Quantum energy of scalar vibrations on a three-dimensional net with coordination 4 and 6 at T = 1/4

The infinite net has sites A, B and C in each cell (r₁,r₂,r₃). The bonds are A–A(0,0,1), A–B, A–B(0,−1,0), A–C(1,0,0), A–C(1,0,−1), B–C, B–C(0,1,0) and their translates, where a bare letter means cell 0. Each site has one displacement u, with mass 1 on A, C and 2 on B. Bonds have energy ½κ(u − u′)², with κ = 1 on every bond. With ħ and Boltzmann's constant 1, bound W, the excess of the quantum over the classical mean energy per mode.

Bounds are rounded outwards (lower ones down, upper ones up), and the gaps between them come from the printed numbers.

W is the mean of g = T(y coth y − 1), y = 2√x, over the eigenvalues x = ω² of D, the matrix of force constants with each row divided by the mass of its site. As a sum of 2Tx/(x + ν²) over Matsubara frequencies ν, g(x) has derivatives of alternating sign. The absolute entries of D map the site weights (4, 1, 2) to (38, 8, 18), at most 19/2 times as much, so x ≤ 19/2.

Site A has two springs to mass 2 and four springs to mass 1, so Dᵢᵢ = 6 and (D²)ᵢᵢ = 6² + 2×1/2 + 4×1 = 41.
Site B has four springs to mass 1, so Dᵢᵢ = 2 and (D²)ᵢᵢ = 2² + 4×1/2 = 6.
Site C has two springs to mass 2 and two springs to mass 1, so Dᵢᵢ = 4 and (D²)ᵢᵢ = 4² + 2×1/2 + 2×1 = 19.

For k = 0, 1, …, the moments mₖ = ⟨xᵏ⟩ begin 1, 4, 22, 140, 2870/3, 20402/3, 49549, 1101434/3. The means of (19/2 − x)xᵏ begin 11/2, 16, 69, 1120/3, 6863/3, 45172/3.

A Gauss, Radau or Lobatto rule replaces the spectrum by a few weighted nodes with the same moments up to order K, fixing none, one or both ends of x's range as nodes. The others are the roots of a polynomial that is orthogonal under the weight which vanishes at those ends. The rule integrates a Hermite interpolant of g, whose remainder has one sign, so rules with a node at 0 give lower bounds and the others upper bounds.
K = 1: Lobatto gives (11/19) g(0) + (8/19) g(19/2), so W ≥ 0.543.
   Gauss gives g(4), so W ≤ 0.751.
K = 2: Radau gives (3/11) g(0) + (8/11) g(11/2), so W ≥ 0.671.
   Radau gives (121/145) g(32/11) + (24/145) g(19/2) ≈ 0.505 + 0.214, so W ≤ 0.719.
K = 3: Lobatto gives (13/69) g(0) + 0.7152 g(69/16) + (8/83) g(19/2) ≈ 0 + 0.564 + 0.124, so W ≥ 0.688.
   Gauss, from the roots of 3x² − 26x + 38, gives 0.5674 g((13 − √55)/3) + 0.4326 g((13 + √55)/3) ≈ 0.249 + 0.456, so W ≤ 0.705.
K = 4: Radau, from the roots of 57x² − 560x + 1085, gives (99/1085) g(0) + 0.5572 g(2.655) + 0.35159 g(7.1696) ≈ 0 + 0.3160 + 0.3828, so W ≥ 0.6988.
   Radau, from the roots of 741x² − 5696x + 7274, gives 0.49529 g(1.6173) + 0.46518 g(6.0696) + 0.039526 g(19/2) ≈ 0.19503 + 0.45679 + 0.05103, so W ≤ 0.7029.
K = 5: Lobatto, from the roots of 10911x² − 97584x + 166241, gives 0.06702 g(0) + 0.519932 g(2.28983) + 0.3915866 g(6.653803) + 0.02146 g(19/2) ≈ 0 + 0.26526 + 0.40718 + 0.02771, so W ≥ 0.7001.
   Gauss, from the roots of 297x³ − 3819x² + 13463x − 11414, gives 0.357233 g(1.2448) + 0.373883 g(4.1196) + 0.268884 g(7.494) ≈ 0.11462 + 0.28619 + 0.30083, so W ≤ 0.7017.
K = 6: Radau, from the roots of 34242x³ − 485127x² + 1992558x − 2169169, gives 0.03589 g(0) + 0.41877 g(1.7247) + 0.313585 g(4.81570) + 0.231751 g(7.62722) ≈ 0 + 0.173180 + 0.265786 + 0.262091, so W ≥ 0.70105.
   Radau, from the roots of 635043x³ − 7583052x² + 24307293x − 18685240, gives 0.31081 g(1.1284) + 0.37182 g(3.6308) + 0.30876 g(7.1818) + 0.008610 g(19/2) ≈ 0.09216 + 0.26164 + 0.33655 + 0.01112, so W ≤ 0.70147.

Gaps are relative to the last row's midpoint, W ≈ 0.701, and some odd K are skipped.
K | W ≥ | W ≤ | gap/W
6 | 0.70105 | 0.70147 | 0.060%
7 | 0.70120 | 0.70136 | 0.023%
8 | 0.701284 | 0.701333 | 0.0070%
10 | 0.7013047 | 0.7013099 | 0.00074%
12 | 0.70130706 | 0.70130775 | 9.8×10⁻⁵%
These rules and 16 exact moments took 0.1 s. The Wigner–Kirkwood series begins 4/3 − 88/45 + 128/27 − 5248/405 ≈ −8.840, with growing terms. Over a range of T, K = 8 gives:
T | W ≥ | W ≤
1 | 0.306736 | 0.306737
1/2 | 0.511118 | 0.511119
1/4 | 0.701284 | 0.701333
1/8 | 0.82015 | 0.82090
1/16 | 0.8816 | 0.8833

Taking diagonal elements on A alone, with moments 1, 6, 41, 294, 2159, 16087, …, bounds its kinetic energy per coordinate: 0.59731272 ≤ ⟨p²/2m⟩ ≤ 0.59731295, where classically it is 1/8.